One qubit and two modes with transverse coupling

With Pauli matrices X, Y, Z and untruncated oscillators a and b, in units of a's quantum,
H = Z + a†a + b†b + 0.5X(a + a†) + 0.6X(b + b†).
Bound the ground energy E from below, by sums of squares and by constraints on the ground state's moments.

Bounds are rounded outwards (lower ones down, upper ones up). Gaps and percentages come from the printed numbers, unless stated otherwise.

H is real and commutes with Z(−1)^(a†a + b†b). A Ritz state with up to 8 quanta gives E ≤ −1.23703870, which is S ≈ 0.237 below the uncoupled level at −1.000. Dropping the squares A†A with A = 0.5X + a and A†A with A = 0.6X + b leaves −0.61 + Z, so E ≥ −1.6100, a gap of 1.6 S.

Any other squares A†A may be dropped too, if what remains acts on the qubit alone. Letting A combine a, a†, b, b† and qubit operators of the same symmetry gives −1.2684, closing 92% of that gap. Further terms in A, the best pair first:
Zb and Zb†: −1.2473, 97% closed (in their place, the pair with Za would reach about −1.2515).
Za and Za†: −1.2411, 99% closed.

Pruned and rounded, such a certificate is H = R + Σ Qᵢⱼvᵢ†vⱼ, with Q positive semidefinite and given by its lower triangle:
v = (X, iY, a, a†, b, Zb, Zb†),
Q = [0.534; −0.5, 0.595; 0.365, −0.136, 0.947; 0.135, −0.136, 0, 0.053; 0.003, −0.001, 0, 0, 0.006; −0.163, 0.432, 0.063, 0.003, 0, 0.918; −0.164, 0.165, −0.003, −0.063, 0, 0, 0.076].
Expanding reproduces H's terms with oscillators, here up to adjoints:
Xa: 0.365 + 0.135 = 0.5
Xb: 0.003 + 0.432 + 0.165 = 0.6
a†a: 0.947 + 0.053 = 1
b†b: 0.006 + 0.918 + 0.076 = 1
iYa: 0.136 − 0.136 = 0
iYb: 0.163 − 0.164 + 0.001 = 0
Zab: −0.003 + 0.003 = 0
Zb†a: 0.063 − 0.063 = 0
What remains is R = −1.258, so E ≥ −1.258. This short version closes 94% of the first gap.

Allowing every A that is linear in the oscillators is the same as minimizing ⟨H⟩ over moments of degree 2 with all ⟨A†A⟩ ≥ 0, and gives −1.2411. An eigenstate also has ⟨[H, O]⟩ = 0, which that optimum violates. Of the most violated cases, these four gain most, with shares from unrounded bounds:
[H, Xb] = −0.6 − Xb + 2iYb has the mean 0.017. Imposed alone, it closes 3.2% of what is left.
[H, Xa] = −0.5 − Xa + 2iYa has the mean 0.014. Imposed alone, it closes 2.1% of what is left.
[H, iYb] = −0.6Z + 2Xb − iYb − Zab − Za†b − 1.2(Zb² + Zb†b) has the mean 0.017. Imposed alone, it closes 1.1% of what is left.
[H, iYa] = −0.5Z + 2Xa − iYa − Za² − Za†a − 1.2(Zab + Zb†a) has the mean 0.014. Imposed alone, it closes under 1% of what is left.
A ground state has ⟨O†[H, O]⟩ ≥ 0 as well, since O cannot lower its energy. The cases that limit the fourth moments are
O = a²: ⟨Xa†²a + 2a†²a²⟩ ≤ 0.
O = ab: ⟨0.6Xa†b†a + 0.5Xa†b†b + 2a†b†ab⟩ ≤ 0.
O = b²: ⟨1.2Xb†²b + 2b†²b²⟩ ≤ 0.

In the table O runs over the products whose commutator fits the degree, and ⟨Oᵢ†[H, Oⱼ]⟩ is a positive matrix.
constraints | moments | lower bound | gap/S | time
degree 2: squares | 17 | −1.2411 | 0.017 | 10 ms
and [H, O] | 17 | −1.2391 | 0.0087 | 10 ms
and O†[H, O] | 17 | −1.2391 | 0.0087 | 30 ms
degree 4: squares alone | 75 | −1.2411 | 0.017 | 50 ms
and O†[H, O] for O = a², ab, b² | 75 | −1.237092 | 2.2e-4 | 40 ms
and [H, O] | 75 | −1.237070 | 1.3e-4 | 50 ms
and O†[H, O] | 75 | −1.23703892 | 9.3e-7 | 0.1 s
Squares of degree 4 alone gain nothing, as their quartic terms cannot cancel. The solver's residuals are bounded with the ground state's ‖aᵏψ‖ ≤ 0.5ᵏ and ‖bᵏψ‖ ≤ 0.6ᵏ, which follow from taking those powers for O. Maximizing ⟨H⟩ under the last row's constraints gives E ≤ −1.2370386 with no trial state.

With ⟨H⟩ held below the Ritz bound, the sixth row encloses these moments of the equal mixture of ground states:
moment | first row's optimum (uncertified) | proved
⟨Z⟩ | −0.824 | [−0.8317, −0.8316]
⟨Xa⟩ | −0.239 | [−0.2277, −0.2276]
⟨Xb⟩ | −0.287 | [−0.2733, −0.2731]
⟨a²⟩ | 0.120 | [0.1138, 0.1139]
⟨a†a⟩ | 0.068 | [0.0615, 0.0616]
⟨b†b⟩ | 0.098 | [0.0885, 0.0887]